Boundary terms in a cluster bound for the spinless t–V model on the diamond chain at n = 1/2

Spinless fermions move on an infinite one-dimensional lattice with sites A, B and C in each cell. Each cell's bonds, with the far end's cell offset in brackets, are A–B, A–C, B–A(1), C–A(1). Coordination numbers are 4 for A, and 2 for B and C.

  H = Σ_bonds [−t T_ij + V q_i q_j],

with T_ij = c†_i c_j + h.c. and q_i = n_i − ½. Here t = 1 and V = −0.5. There are n = 1/2 fermions per site, or 3/2 per cell, and e is the ground-state energy per site.

Take the cluster A0 B0 C0 A1 B1 C1 A2 B2 C2, with sites numbered 1 to 9 in that order. Sites are named by position, so B1 is site B of cell 1. Which equalities between the means of equivalent operators raise its lower bound on e most, starting from equal weights?

Bounds are rounded outwards (lower ones down, upper ones up). Gaps and percentages come from the printed numbers.

Averaging a ground state over the lattice's symmetries keeps its energy and gives equivalent terms equal means. The equivalent sites are B ~ C. So if a cluster operator h has the same total coefficient, for each type of term, as one cell of H, then 3e = ⟨h⟩, which is at least the lowest level λ of h over all sectors of particle number. Particle–hole symmetry makes a chemical potential unnecessary. A cluster's means refer to the lowest state of h, or to a mixture if there are several. The cluster has the bonds 12 13 24 34 45 46 57 67 78 79. Equal weights give
  h = −0.4(T_12 + T_13 + T_24 + T_34 + T_45 + T_46 + T_57 + T_67 + T_78 + T_79) − 0.2(q_1 q_2 + q_1 q_3 + q_2 q_4 + q_3 q_4 + q_4 q_5 + q_4 q_6 + q_5 q_7 + q_6 q_7 + q_7 q_8 + q_7 q_9),
and e ≥ −0.6229. The largest sector has 126 states. Some of the means that should agree are (uncertified)
  T_12 0.602, T_24 0.359, T_45 0.528, T_57 0.364, T_78 0.593;
  q_1 q_2 −0.074, q_2 q_4 −0.009, q_4 q_5 −0.050, q_5 q_7 −0.015, q_7 q_8 −0.074.

Upper bounds come from trial states. Uncorrelated sites, filled at random, have energy 0. A Hartree–Fock state in a quadrupled cell (densities that differ by up to 0.50 on equivalent sites) gives e ≤ −0.5692. Matrix-product states of bond dimension 16 and 40 give e ≤ −0.5712 and −0.5714. Large domains of trial states with densities 1/3 and 2/3 give e ≤ −0.5753. A gap is the distance from a lower bound to −0.5753, relative to the energy 0.5753 gained over the uncorrelated sites.

If operators F and G are equivalent in the lattice, a multiple of F − G may be added to h, and the best one forces ⟨F⟩ = ⟨G⟩. Below, operators are averaged over the permutations generated by (8 9) and (2 3)(5 6). For the five types of operator whose means disagree most, among simple ones on up to three orbitals, imposing just the most violated relation gives
  T_12 − T_24, with mean 0.243: e ≥ −0.6120;
  T_27 − T_15, with mean 0.206: e ≥ −0.6163;
  q_7 T_56 − q_1 T_23, with mean 0.119: e ≥ −0.6168;
  q_1 T_26 − q_7 T_26, with mean 0.075: e ≥ −0.6179;
  q_1 T_25 − q_7 T_25, with mean 0.075: e ≥ −0.6179.
Each step below makes such trials and keeps the best, reoptimizing all coefficients. An arrow is a translation, and ~ another symmetry.
step | F | G | their sites | ⟨F⟩, ⟨G⟩ before | both after | lower bound | its rise as a share of the starting gap
1 | T_12 | T_24 | A0 B0 ~ B0 A1 | 0.602, 0.359 | 0.492 | −0.6120 | 23%
2 | T_27 | T_15 | B0 A2 ~ A0 B1 | −0.098, −0.357 | −0.202 | −0.6031 | 19%
3 | q_7 T_56 | q_1 T_23 | A2 B1 C1 ~ A0 B0 C0 | −0.114, −0.234 | −0.142 | −0.5995 | 7.6%
4 | q_5 T_47 | q_2 T_14 | B1 A1 A2 → B0 A0 A1 | −0.114, −0.146 | −0.125 | −0.5987 | 1.7%
5 | q_4 T_23 | q_7 T_89 | A1 B0 C0 ~ A2 B2 C2 | −0.133, −0.151 | −0.140 | −0.5985 | 0.4%
6 | q_5 q_6 | q_8 q_9 | B1 C1 → B2 C2 | −0.020, −0.033 | −0.020 | −0.5984 | 0.2%
7 | T_78 | T_57 | A2 B2 ~ B1 A2 | 0.478, 0.458 | 0.468 | −0.5983 | 0.2%
8 | T_78 | T_45 | A2 B2 → A1 B1 | 0.468, 0.462 | 0.467 | −0.5982 | 0.2%
9 | q_8 T_23 | q_2 T_89 | B2 B0 C0 ~ B0 B2 C2 | −0.108, −0.120 | −0.128 | −0.5981 | 0.2%

Steps 2, 3, 4, 5, 6 and 9 bring in operators that h did not contain. Rounded to three decimals, the final certificate adds to h
  0.268(T_12 − T_24) + 0.161(T_27 − T_15) + 0.059(q_7 T_56 − q_1 T_23) + 0.096(q_5 T_47 − q_2 T_14) + 0.027(q_4 T_23 − q_7 T_89) + 0.06(q_5 q_6 − q_8 q_9) + 0.038(T_78 − T_57) + 0.116(T_78 − T_45) + 0.048(q_8 T_23 − q_2 T_89).
With 0, 1, 2, … fermions the lowest levels are about −0.50, −1.35, −1.794, −1.794, −1.794, −1.794, −1.794, −1.794, −1.35, −0.50. The proved minimum gives e ≥ −1.7943/3 = −0.5981.

Optimizing the weights of H's terms imposes 8 relations and gives −0.5988. Whole families add to that:
family | more relations | lower bound | share of that gap closed
+ q_k T_ij | 36 | −0.5981 | 3.0%
+ q_i q_j | 7 | −0.5983 | 2.1%
+ T_ij | 2 | −0.5983 | 2.1%
+ the families on up to two orbitals together | 9 | −0.5981 | 3.0%
+ the families on up to three orbitals together | 45 | −0.5981 | 3.0%
The single families' largest mismatches at the optimized weights are q_8 T_56 −0.114 against q_5 T_89 −0.138; q_5 q_6 −0.020 against q_8 q_9 −0.043; T_27 −0.222 against T_15 −0.239.
The last row took 0.8 s from a warm start, and the nine chosen relations reach 100% of its gain over their starting point.

The gap 0.0228 of the best bound splits among the terms of H by the difference of their uncertified means:
term | coefficient per site | mean in the bound | in the best trial state | part of the gap
T_ij | −4/3 | 0.4672 | 0.4459 | 0.0284
q_i q_j | −2/3 | −0.0373 | −0.0288 | −0.0057
These approximate parts add up to 0.0227.

Result: −0.5981 ≤ e ≤ −0.5753, a gap of 4.0%. The lower bound comes from step 9, as worked above. The best single-domain mean-field energy found, −0.5692, is too high by 0.0061 to 0.0289.